Ground-state conditions that use the Hamiltonian: 5 electrons in 7 orbitals of MnCH⁻ with its Mn–C bond stretched to 3.45 Å

MnCH⁻, with its Mn–C bond stretched from 1.72 to 3.45 Å. We keep 5 electrons in 7 localized ROHF/def2-SVP orbitals of the doublet, and freeze the other 28. Filled in the mean field: 1 = sp(C), 2 = p(C). Half filled: 3 = d(Mn). Empty: 4 = p′(C), 5 = outer σ(Mn–C), 6 = outer p(C), 7 = outer p(Mn). Outer orbitals lie beyond the valence shells.

H = Σ h_pq E_pq + ½ Σ (pq|rs)(E_pq E_rs − δ_qr E_ps), where E_pq = a_p†a_q + b_p†b_q, and a and b annihilate up and down electrons. Our bounds are for this finite model, defined by these rounded integrals, with h_pq = h_qp, (pq|rs) = (qp|rs) = (rs|pq) and all others zero. Repulsion integrals under 2 were replaced by their mean field. All energies are in millihartree.
h11 = −1840, h22 = −1523, h33 = −1127, h44 = −1636, h55 = −1016, h66 = −882, h77 = −651, h13 = 10, h15 = 325, h26 = 362, h27 = −46, h35 = −43, h67 = −15
(11|11) = 561, (11|22) = 471, (11|33) = 180, (11|44) = 521, (11|55) = 444, (11|66) = 458, (11|77) = 191, (22|22) = 498, (22|33) = 152, (22|44) = 492, (22|55) = 375, (22|66) = 466, (22|77) = 173, (33|33) = 875, (33|44) = 152, (33|55) = 227, (33|66) = 163, (33|77) = 349, (44|44) = 610, (44|55) = 406, (44|66) = 474, (44|77) = 172, (55|55) = 392, (55|66) = 380, (55|77) = 210, (66|66) = 468, (66|77) = 179, (77|77) = 292
(12|12) = 78, (14|14) = 88, (15|15) = 98, (16|16) = 34, (17|17) = 4, (24|24) = 27, (25|25) = 22, (26|26) = 109, (27|27) = 8, (35|35) = 3, (37|37) = 8, (45|45) = 20, (46|46) = 15, (56|56) = 51, (57|57) = 7, (67|67) = 24
(11|13) = −12, (11|15) = −140, (11|26) = −133, (11|27) = 19, (11|35) = 14, (11|67) = −64, (22|13) = −10, (22|15) = −113, (22|26) = −127, (22|35) = 11, (22|67) = −68, (33|13) = 19, (33|15) = 21, (33|27) = 19, (33|35) = −14, (33|67) = 47, (44|13) = −12, (44|15) = −138, (44|26) = −147, (44|27) = 7, (44|35) = 12, (44|67) = −69, (55|13) = −6, (55|15) = −94, (55|26) = −97, (55|27) = 18, (55|35) = 11, (55|67) = −39, (66|13) = −9, (66|15) = −122, (66|26) = −138, (66|27) = 10, (66|35) = 11, (66|67) = −66, (77|13) = 5, (77|15) = 3, (77|26) = −10, (77|27) = 14, (77|67) = 29
(12|16) = −31, (12|17) = 10, (12|23) = −3, (12|25) = −20, (12|56) = 58, (12|57) = −13, (13|15) = 7, (13|26) = 5, (13|67) = 4, (14|34) = −3, (14|45) = −22, (15|26) = 83, (15|27) = −12, (15|35) = −4, (15|67) = 32, (16|17) = −9, (16|25) = 27, (16|56) = −26, (16|57) = 9, (17|25) = −7, (17|56) = 9, (23|56) = −2, (24|46) = −12, (25|56) = −16, (25|57) = 6, (26|27) = −16, (26|35) = −4, (26|67) = 27, (35|67) = −3, (36|37) = 2, (46|47) = −3, (56|57) = −10

We want to raise a lower bound on the energy E of the lowest doublet by using that it is an eigenstate, and not just any state. The variational 2-RDM (two-electron reduced density matrix) lower bound, or bootstrap, is a semidefinite program. Its unknowns are the one- and two-body moments (expectation values), and it minimizes ⟨H⟩ under conditions that the true state meets. The moments that it finds, the minimizer, need not be those of any state. They can be taken real, and averaged over spin rotations and the changes of orbitals' signs that leave H unchanged. For an open shell, averaging over rotations makes the program smaller but the bound weaker. They obey the sum rules ⟨N⟩ = 5, ⟨E_pq N⟩ = 5⟨E_pq⟩ and ⟨S²⟩ = ¾. The usual conditions are ⟨O†O⟩ ≥ 0 for every O that removes two electrons (the P condition), adds two (Q) or moves one (G), and each splits into a singlet and a triplet block by the spin of O. We first tried the removal and attachment conditions below on top of P, Q and G, with thresholds just under the exact ones, but together they closed under 1% of the gap. So, to give them more to do, we start with P alone. At each step we try further conditions, going on to larger ones, up to a limit, if none gains much. We shortlist them by their results, and from that list keep the cheapest that gains at least nine tenths as much as the best.

For orbital 1, say, α1 = a1†a1, β1 = b1†b1, α1′ = 1 − α1, n1 = E11, m1 = 2 − n1, q1 = n1 − 1, S1 is its spin, and z1 and s1 project on zero and single occupation. A configuration lists the number of electrons in each orbital. The upper bound comes from a trial state, here the lowest doublet eigenvector, at −4480.758. Its main configurations, with their weights rounded down, are 2111000 97.6%, 1111100 1.0%, 1011110 0.57%, 0111200 0.57%, 0211010 0.05%, 2011001 0.04%. Numbers are computed in floating point unless they are called proved. Proved bounds are rounded outwards. Unproved energies and gains can be off by 1 in their last digit, as we round them so that they add up. Working uses the printed numbers, an expectation value given without working uses the unrounded moments, and a 0 may be a small number rounded.

If O takes the state into sectors whose energies are all at least E + Δ, then ⟨O†[H, O]⟩ ≥ Δ⟨O†O⟩. With O a combination of single annihilators (removal) or creators (attachment), this is a matrix condition on the two-body moments, as in the extended Koopmans theorem.

We need proved thresholds Δ. The trial state proves E ≤ −4480.758, and P, Q and G prove these bounds on the neighbouring sectors, all rounded outwards.
Removing an electron gives a singlet, at least −4468.298, or a triplet, at least −4470.421. So removal energies are at least −4470.421 − (−4480.758) ≥ 10.
Adding an electron gives a singlet, at least −4162.199, or a triplet, at least −4162.561. So attachment energies are at least −4162.561 − (−4480.758) ≥ 318.

Step 1. P alone gives −5992.035, which leaves a gap of 1511.277. We show a few of the moments, rounded, in units of 10⁻³. We mostly pick ones that differ a lot from the trial state's, or that a test below depends on.
moment | meaning | trial state | minimizer
q3 | excess electrons in d(Mn) | 0 | 1497
q4 | excess electrons in p′(C) | 0 | −1000
s2 | p(C) singly occupied | 993 | 0
m1q3 | holes in sp(C) times excess electrons in d(Mn) | 0 | −3634
S1·S3 | spin correlation of sp(C) and d(Mn) | −7 | −1316
E31 | an electron from sp(C) to d(Mn) | −8 | 41
E51 | an electron from sp(C) to outer σ(Mn–C) | 78 | −790
Against the trial state, the minimizer changes the terms of H that move no electrons by −887.33. Among the others, it saves most on moving an electron from sp(C) to outer σ(Mn–C) (−632.13).

The largest Δ at which each condition holds in the trial state is 34 for removal and 343 for attachment, and in the minimizer 443 and 77. That leaves out the eigenvectors of the right-hand side's matrix with eigenvalues under 0.0001.

At each step we search separately for broken removal and attachment inequalities, and reserve up to two numbered tests for them in this step, and up to one in each later step, even if other kinds of test promise more. To find the other numbered tests, we scan thousands of simple inequalities at the minimizer, and pick a few that it breaks, favouring short ones with a large estimated gain.

(1) This tests the energy of adding an electron to p(C), with O = a2†. We write out the commutator's largest terms, with the moments as plain numbers, and add the others last.
⟨O†[H, O]⟩ = ⟨239.25 q4 − 239.25 q2q4 − 76 q2q3 + 76 q3 + 113 E51q2 − 93 E51 + 182 n5 + …⟩ = 239.25(−0.9999) − 239.25(0.9999) − 76(−1.4971) + 76(1.497) + 113(0.7896) − 93(−0.7896) + 182(0.2813) + 118.3 ≈ 81.25
⟨O†O⟩ = ⟨½ − ½ q2⟩ = 1
With Δ = 318, ⟨O†[H, O]⟩ − Δ⟨O†O⟩ = 81.25 − 318(1) = −236.75, which is impossible. The trial state gives 81.3. Mixing in 236.75/318.05 ≈ 74% of the trial state would repair it, so alone it can close at most that much of the gap.

(2) X = β1′ + α3 + β3 − 2 takes integer values, so X(X − 1) ≥ 0.
⟨½X(X − 1)⟩ = ⟨3 − 2 β1′ − 2 α3 − 2 β3 + β1′α3 + β1′β3 + α3β3⟩ = 3000 − 2(−111) − 2(1249) − 2(1249) + (−1403) + (−525) + 8 = −3694, which is impossible. The trial state gives 985. So alone it can close at most 3694/4679 ≈ 79% of the gap.

Erdahl's T2 condition is ⟨O†O + OO†⟩ ≥ 0 for any sum O of products of a creator followed by two annihilators. The three-body terms cancel. Braces limit O to some orbitals. Doublet or quartet limits O to that spin. We can ask that a few orbitals have a positive reduced density matrix, with only the electron numbers and spins that the other orbitals can complete. Its higher moments are new unknowns, shared with any other condition on those orbitals.
A condition's cost is its number of Lagrange multipliers: one for an equation or inequality, and r(r + 1)/2 for each spin block with r rows, which makes 3724 for P, Q and G. Its least eigenvalue is that of its matrix at the current minimizer, in the moments' units, with a row for each distinct product of operators. Its gain is the rise in the bound when we add it and solve again. A density matrix has a row for each allowed state. Higher moments are chosen to make the least eigenvalue as large as possible, even where kept conditions share them.
To search for good orbitals for a type of condition, we estimate the gains of many choices, solve with up to three of the most promising, and list the best. Other candidates may just take the orbitals of a numbered test. In all we solve with 14 conditions, and list 10.
condition | cost | least eigenvalue | gain
(2) alone | 1 | – | 565.019
(1) alone | 1 | – | 107.952
removal energies ≥ 10 | 28 | – | 0.000
attachment energies ≥ 318 | 28 | – | 219.148
density matrix of {1,3,5} | 104 | −237 | 938.451
triplet Q | 231 | −265 | 449.420
quartet T2 on {1,2,3,4} | 300 | −1554 | 511.381
singlet Q | 406 | −1500 | 1023.526
triplet G | 1225 | −1751 | 891.376
singlet G | 1225 | −3749 | 1423.206
We keep singlet G, and the gap falls to 88.071.

Step 2.
moment | meaning | trial state | minimizer
m1 | holes in sp(C) | 30 | −361
z1 | sp(C) empty | 7 | 327
S2·S3 | spin correlation of p(C) and d(Mn) | −495 | 213
S3·S4 | spin correlation of d(Mn) and p′(C) | −498 | 82
E41² | a pair from sp(C) to p′(C) | 0 | −635

(3) The spin of p(C) can couple to sp(C) only while that holds one electron, and S1·S2 is −¾ in a singlet and ¼ in a triplet. So S1·S2 ≥ −¾ s1.
⟨¾ s1 + S1·S2⟩ = ¾(−1016) + (−213) = −975, which is impossible. The trial state gives 13.9.

(4) X = α3 + β3 − α1′ − 1 takes integer values, so X(X − 1) ≥ 0.
⟨½X(X − 1)⟩ = ⟨1 + 2 α1′ − α3 − β3 − α1′α3 − α1′β3 + α3β3⟩ = 1000 + 2(−181) − 582 − 582 − (−71) − (−143) + 98 = −214, which is impossible. The trial state gives 14.8.

The stability condition is ⟨[O†, [H, O]]⟩ ≥ 0 for every combination O of the E_pq, which keeps N and S and so can't lower the energy.
We solve with 15 conditions, and list 11.
condition | cost | least eigenvalue | gain
(4) alone | 1 | – | 31.962
density matrix of {1,2} | 15 | −163 | 35.233
attachment energies ≥ 318 | 28 | – | 0.000
removal energies ≥ 10 | 28 | – | 0.000
(4) for every choice of orbitals | 42 | – | 31.962
density matrix of {1,2,5} | 104 | −41 | 39.957
triplet Q | 231 | −225 | 30.981
quartet T2 on {1,2,3,5} | 300 | −656 | 39.037
singlet Q | 406 | −181 | 67.352
triplet G | 1225 | −535 | 44.197
stability condition | 1225 | – | 0.000
The last addition has cut the gain of attachment energies ≥ 318 from 219.148 to 0.000. We keep singlet Q, and the gap falls to 20.719.

Step 3.
moment | meaning | trial state | minimizer
n6 | electrons in outer p(C) | 7 | 16
n5n6 | electrons in outer σ(Mn–C) times electrons in outer p(C) | 6 | 21
S1·S3 | spin correlation of sp(C) and d(Mn) | −7 | −1149
S2·S3 | spin correlation of p(C) and d(Mn) | −495 | 233
E51E62 | electrons from sp(C) to outer σ(Mn–C) and from p(C) to outer p(C) | −97 | −171

(5) This tests the energy of removing an electron from p(C) and outer p(C), with O = b2 + 3 b6.
⟨O†[H, O]⟩ = ⟨−4670.5 n6 + 58.5 s2 − 1844 E62 − 1461.75 n5n6 + 1011 E62m2 − 1887.75 q4n6 − 23.25 + …⟩ = −4670.5(0.0159) + 58.5(0.9472) − 1844(−0.0237) − 1461.75(0.0212) + 1011(−0.0307) − 1887.75(−0.0155) − 23.25 + 26.19 ≈ −4.97
⟨O†O⟩ = ⟨½ + ½ q2 + (9/2) n6 + 3 E62⟩ = 0.5014
With Δ = 10, ⟨O†[H, O]⟩ − Δ⟨O†O⟩ = −4.97 − 10(0.5014) ≈ −9.98, which is impossible. The trial state gives 11.73. So alone it can close at most 9.98/21.71 ≈ 46% of the gap.

(6) W = 3 S1·S2 + S1·S3 vanishes unless sp(C) has an unpaired electron. If only orbital 2 has one too, W ≥ −9/4, and if only 3 has, W ≥ −¾. If both have, W is 1 in the quartet and −1 ± ½√7 in the doublets. So, rounding down, W ≥ −(19/8) s1.
⟨(19/8) s1 + 3 S1·S2 + S1·S3⟩ = (19/8)(−146) + 3(−16) + (−1149) ≈ −1544, which is impossible. The trial state gives 37.

We solve with 13 conditions, and list 9.
condition | cost | least eigenvalue | gain
(5) alone | 1 | – | 0.058
removal energies ≥ 10 | 28 | – | 0.079
attachment energies ≥ 318 | 28 | – | 0.000
quartet T2 on {1,3,5} | 45 | −841 | 10.141
density matrix of {1,3,5} | 104 | −53 | 10.743
density matrix of {1,2,3} | 104 | −52 | 9.004
(6) for every choice of orbitals | 210 | – | 10.996
triplet Q | 231 | −389 | 8.503
triplet G | 1225 | −619 | 13.061
We keep triplet G, and the gap falls to 7.658.

Step 4. The unit is now 10⁻⁴.
moment | meaning | trial state | minimizer
q4 | excess electrons in p′(C) | 0 | −489
s4 | p′(C) singly occupied | 10000 | 9499
z1 | sp(C) empty | 68 | 178
m1q3 | holes in sp(C) times excess electrons in d(Mn) | 2 | −135
E51E62 | electrons from sp(C) to outer σ(Mn–C) and from p(C) to outer p(C) | −967 | −1354
Against the trial state, the minimizer changes the terms of H that move no electrons by +11.89. Among the others, it saves most on moving two electrons from sp(C) and p(C) to outer σ(Mn–C) and outer p(C) (−6.08), then a pair from sp(C) to p′(C) (−3.64), then an electron from sp(C) to outer σ(Mn–C) (−2.84).

(7) This tests the amplitude for moving an electron from sp(C) to outer σ(Mn–C) with the T2 operators u = b1†a1a5 and v = b4†a1a4, writing (u,v) for ⟨u†v + vu†⟩.
(u,u) = ⟨α1β1′α5 + α1′β1α5′⟩ = ⟨α1′ − α1′β1′ − α1′α5 + β1′α5⟩ = 205 − 178 − 166 + 131 = −8, which is already impossible
(v,v) = ⟨α1α4β4′ + α1′α4′β4⟩ = ⟨α4 − α1′α4 + α1′β4 − α4β4⟩ = 4755 − 106 + 121 − 6 = 4764
(u,v) = ⟨−a5†b4†b1a4⟩ = −502
For O = 11u + v, (O,O) = 121(−8) + 4764 + 22(−502) = −7248, which is impossible. The trial state gives 4743. So alone it can close at most 7248/11991 ≈ 60% of the gap.

(8) An orbital that is empty or doubly occupied acts as a spin ½ (Anderson's pseudospin), which adding a pair flips. W = ¼[(n1 − 1)(n3 − 1) + (E13² + E31²)] is a product of the pseudospins of sp(C) and d(Mn). It is ¼ or −¾ if neither is singly occupied, and otherwise 0. So W ≤ ¼(1 − s3).
⟨¼(1 − s3) − W⟩ = ⟨¼ − ¼ q3 − ¼ s3 + ¼ m1q3 − ½ E31²⟩ = 2500 − ¼(80) − ¼(9920) + ¼(−135) − ½(1) ≈ −34, which is impossible. The trial state gives 0.9.

We solve with 14 conditions, and list 10.
condition | cost | least eigenvalue | gain
(8) alone | 1 | – | 0.207
(7) alone | 1 | – | 0.672
(7) with any coefficients | 3 | −60 | 0.677
density matrix of {1,3} | 15 | −17 | 0.338
attachment energies ≥ 318 | 28 | – | 0.000
removal energies ≥ 10 | 28 | – | 0.004
density matrix of {1,4,5} | 104 | −8.2 | 2.967
(6) for every choice of orbitals | 210 | – | 0.296
triplet Q | 231 | 33 | 0.000
quartet T2 on {1,2,5,6} | 300 | −46 | 1.051
We keep the density matrix of {1,4,5}, and the gap falls to 4.691.

Step 5.
moment | meaning | trial state | minimizer
s4 | p′(C) singly occupied | 10000 | 9717
m1q3 | holes in sp(C) times excess electrons in d(Mn) | 2 | −69
S3·S4 | spin correlation of d(Mn) and p′(C) | −4981 | −4020
E41E34 | electrons from sp(C) to p′(C) and from p′(C) to d(Mn) | 133 | 1058
E51E62 | electrons from sp(C) to outer σ(Mn–C) and from p(C) to outer p(C) | −967 | −1182

T2′ extends T2 by letting each of its two squares add its own single annihilators, on any of the same orbitals, to O.
(9) This tests the amplitude for moving an electron from sp(C) to d(Mn) with the T2′ operators u = b1†a3b3, v = β3′a3, w = α4′a3 and x = b4†b3a4.
(u,u) = ⟨β1′α3β3 + β1α3′β3′⟩ = ⟨1 − β1′ − α3 − β3 + β1′α3 + β1′β3 + α3β3⟩ = −34, which is already impossible
(v,v) = ⟨α3β3′ + α3′β3′⟩ = ⟨1 − β3⟩ = 4982
(w,w) = ⟨α3α4′ + α3′α4′⟩ = ⟨1 − α4⟩ = 5127
(x,x) = ⟨β3α4β4′ + β3′α4′β4⟩ = ⟨β4 + β3α4 − β3β4 − α4β4⟩ = 7538
(u,v) = ⟨−b3†b1α3⟩ = 4
(u,w) = ⟨−b3†b1 + b3†b1α4⟩ = 199
(u,x) = ⟨a3†b4†b1a4⟩ = 364
(v,w) = ⟨1 − β3 − α4 + β3α4⟩ = 3900
(v,x) = ⟨a3†b4†b3a4⟩ = 2680
(w,x) = ⟨a3†b4†b3a4⟩ = 2680
For O = 20u + 2v − 2w − x, (O,O) = 400(−34) + 4(4982) + 4(5127) + 7538 + 80(4) − 80(199) − 40(364) − 8(3900) − 4(2680) + 4(2680) = −26986, which is impossible. The trial state gives 15137.

(10) W = ¼[(n1 − 1)(n3 − 1) − (E13² + E31²)] is a product of the pseudospins of sp(C) and d(Mn). It is ¼ or −¾ if neither is singly occupied, and otherwise 0. So W ≤ ¼(1 − s3).
⟨¼(1 − s3) − W⟩ = ⟨¼ − ¼ q3 − ¼ s3 + ¼ m1q3 + ½ E31²⟩ = 2500 − ¼(35) − ¼(9964) + ¼(−69) + ½(2) = −16, which is impossible. The trial state gives 0.3.

T1 is like T2, but for products of three annihilators. Three sets in braces give the orbitals for each of O's three factors.
We solve with 20 conditions, and list 12.
condition | cost | least eigenvalue | gain
(9) with any coefficients | 10 | −67 | 0.657
density matrix of {1,3} | 15 | −9.2 | 0.252
attachment energies ≥ 318 | 28 | – | 0.000
removal energies ≥ 10 | 28 | – | 0.000
density matrix of {1,3,4} | 104 | −6.9 | 0.839
T2′ on {1,3,4}†{3}{3,4} | 126 | −73 | 0.680
triplet Q | 231 | 30 | 0.000
quartet T2 on {1,2,5,6} | 300 | −25 | 0.479
density matrices of {1,2,3}, {1,2,5}, {1,3,4} and {1,3,5} | 416 | −7.3 | 1.447
quartet T2 on {1,2,5,6}†{1,3,5,6}{2,3,5,6} | 820 | −49 | 0.558
density matrix of {1,2,5,6} | 847 | −1.4 | 1.975
T1 on {1,2,3,4,5} | 875 | −66 | 0.946
We keep the density matrix of {1,2,5,6}, and the gap falls to 2.716.

How much does the threshold matter? The least attachment energy, from the sectors' lowest eigenvalues, is 332.4. We impose the attachment condition with several thresholds, valid or not.
Δ | bound at the start | with our other additions
268 | −5817.499 | −4483.474
318 | −5772.887 | −4483.474
348 | −5747.513 | −4483.330
363 | −5735.110 | −4479.633
443 | −5612.954 | over 100 above the trial state
From Δ = 363 on, a result lies above the trial state's −4480.758. So a threshold that is only guessed can give a false bound.

Our five additions cost 3807. Leaving out each addition in turn would lose 334.898, 23.123, 5.176, 1.108 and 1.975. For comparison, P, Q and G leave 7.658 alone, or 0.230 with all of T2′.

For the member of the multiplet with Sz = S, which S₊ annihilates, instead of the average over rotations, P, Q and G alone would cost 10675 and leave an energy gap of 5.148.

For the conditions that we kept, the Lagrange multipliers write H as a constant plus terms with nonnegative expectation values (a sum-of-squares certificate, too long to print). Rounding them and the trial state, checking in exact arithmetic and rounding the result outwards proves −4483.475 ≤ E ≤ −4480.758.
Evaluating the certificate in the trial state shows where the remaining gap is, rounded so as to add up: 0.351 in P, 0.636 in singlet G, 0.143 in singlet Q, 1.033 in triplet G, 0.322 in the density matrix of {1,4,5} and 0.231 in the density matrix of {1,2,5,6}.